Four estimates tested against bounds for the Bose–Hubbard model on an open chain of five sites

The bonds ⟨ij⟩ are 1–2, 2–3, 3–4, 4–5. N bosons have H = −Σ t(bᵢ†bⱼ + bⱼ†bᵢ) + Σ U nᵢ(nᵢ − 1)/2. On which side of the lowest eigenvalue E₀ do the usual estimates from three moments of a state φ fall?
  (a) N = 2; t = 1 on 1–2, 4–5 and 2 elsewhere; U = 6 on sites 2, 4 and 8 elsewhere; φ is built from a configuration of lowest energy
  (b) N = 2; t = 1; U = 2 on site 3 and 3 elsewhere; φ is built from a configuration of lowest energy

Bounds are rounded outwards (lower ones down, upper ones up), while estimates and Ritz values are rounded to the nearest. Percentages come from the rounded numbers as printed.

(a) Use the symmetric wavefunction ψ of the N positions, labelled by the sites' occupations. A hop from a site with n bosons then carries a factor n. No off-diagonal element is positive, so by Perron–Frobenius some ground state is nonnegative and has every symmetry. Up to the site permutation (1 5)(2 4), the amplitudes (with their weights) are ψ₁ on 20000 (2), ψ₂ on 11000 (4), ψ₃ on 10100 (4), ψ₄ on 10010 (4), ψ₅ on 10001 (2), ψ₆ on 02000 (2), ψ₇ on 01100 (4), ψ₈ on 01010 (2), ψ₉ on 00200 (1). The weight w counts the configurations that share an amplitude, times N!/Π nᵢ!. H is symmetric for the squared norm Σ wψ², and ⟨H⟩ = Σ wψ(Hψ)/Σ wψ². On the amplitudes, H acts as
  (Hψ)₁ = 8ψ₁ − 2ψ₂
  (Hψ)₂ = −ψ₁ − 2ψ₃ − ψ₆
  (Hψ)₃ = −2ψ₂ − 2ψ₄ − ψ₇
  (Hψ)₄ = −2ψ₃ − ψ₅ − ψ₈
  (Hψ)₅ = −2ψ₄
  (Hψ)₆ = −2ψ₂ + 6ψ₆ − 4ψ₇
  (Hψ)₇ = −ψ₃ − 2ψ₆ − 2ψ₈ − 2ψ₉
  (Hψ)₈ = −2ψ₄ − 4ψ₇
  (Hψ)₉ = −8ψ₇ + 8ψ₉

φ = (0, 1, 0, 0, 0, 0, 0, 0, 0) has Hφ = (−2, 0, −2, 0, 0, −2, 0, 0, 0) and H²φ = (−16, 8, 0, 4, 0, −12, 6, 0, 0). Its means of H, H² and H³ are 0/4, 32/4, 112/4, so its energy is η = 0, with variance σ² = 8 and third central moment κ = 28. In the span of φ and Hφ, the Ritz values are η + y ± √(y² + σ²) with y = κ/(2σ²), here 7/4 ± √(49/16 + 8) ≈ −1.576, 5.076, and φ's squared overlap with the lower state is p = [1 + y/√(y² + σ²)]/2 ≈ 0.763.

For any positive ψ, the lowest level is a weighted average of the entry-by-entry ratios Hψ/ψ, as the overlap of ψ with that nonnegative ground state shows. So the least ratio is a lower bound (Barta), while ⟨H⟩ is an upper bound. ψ = (3, 16, 26, 23, 10, 20, 46, 48, 29) gives Hψ = (−8, −75, −124, −110, −46, −96, −220, −230, −136), with ratios of about −2.67, −4.69, −4.77, −4.78, −4.6, −4.8, −4.78, −4.79, −4.69. The least gives E₀ ≥ −24/5 = −4.8, and ⟨H⟩ = (−48 − 4800 − 12896 − 10120 − 920 − 3840 − 40480 − 22080 − 3944)/(18 + 1024 + 2704 + 2116 + 200 + 800 + 8464 + 4608 + 841) ≤ −4.7715.

Hence −4.8 ≤ E₀ ≤ −4.7715, a gap of 0.60% of the trial energy's depth below the best unsymmetrized configuration (at 0). Numerically (uncertified) E₀ ≈ −4.7721, so the lower bound has 98% of the slack.

Set against that enclosure, the estimates from φ (with the Ritz values and p unrounded) are
  Weinstein, η − σ: −2.828, above E₀
  Temple, η − σ²/(β − η) with the upper Ritz value for β: −1.576, above E₀
  Davidson, which multiplies the lower Ritz value's gain on η by 2 − p: −1.949, above E₀
  connected moments, η − σ⁴/κ: −2.286, above E₀
Temple's formula has returned the lower Ritz value, an upper bound: it needs a β that is at most the second level. Weinstein's interval η ± σ always holds some level, but here not the lowest.

(b) Now
  (Hψ)₁ = 3ψ₁ − 2ψ₂
  (Hψ)₂ = −ψ₁ − ψ₃ − ψ₆
  (Hψ)₃ = −ψ₂ − ψ₄ − ψ₇
  (Hψ)₄ = −ψ₃ − ψ₅ − ψ₈
  (Hψ)₅ = −2ψ₄
  (Hψ)₆ = −2ψ₂ + 3ψ₆ − 2ψ₇
  (Hψ)₇ = −ψ₃ − ψ₆ − ψ₈ − ψ₉
  (Hψ)₈ = −2ψ₄ − 2ψ₇
  (Hψ)₉ = −4ψ₇ + 2ψ₉

φ = (0, 1, 0, 0, 0, 0, 0, 0, 0) has Hφ = (−2, 0, −1, 0, 0, −2, 0, 0, 0) and H²φ = (−6, 5, 0, 1, 0, −6, 3, 0, 0). Its means of H, H² and H³ are 0/4, 20/4, 48/4, so η = 0, with σ² = 5 and κ = 12. The Ritz values are 6/5 ± √(36/25 + 5) ≈ −1.338, 3.738, and p ≈ 0.736.

ψ = (7, 21, 34, 36, 24, 23, 48, 54, 38) gives Hψ = (−21, −64, −105, −112, −72, −69, −149, −168, −116), with ratios of about −3, −3.05, −3.09, −3.11, −3, −3, −3.10, −3.11, −3.05. The least gives E₀ ≥ −28/9 ≥ −3.1112, and ⟨H⟩ = (−294 − 5376 − 14280 − 16128 − 3456 − 3174 − 28608 − 18144 − 4408)/(98 + 1764 + 4624 + 5184 + 1152 + 1058 + 9216 + 5832 + 1444) ≤ −3.0906.

Hence −3.1112 ≤ E₀ ≤ −3.0906, a gap of 0.67% of the trial energy's depth below the best unsymmetrized configuration (at 0). Numerically E₀ ≈ −3.0909, so the lower bound has 99% of the slack.

Set against that enclosure, the estimates from φ (with the Ritz values and p unrounded) are
  Weinstein: −2.236, above E₀
  Temple: −1.338, above E₀
  Davidson: −1.690, above E₀
  connected moments: −2.083, above E₀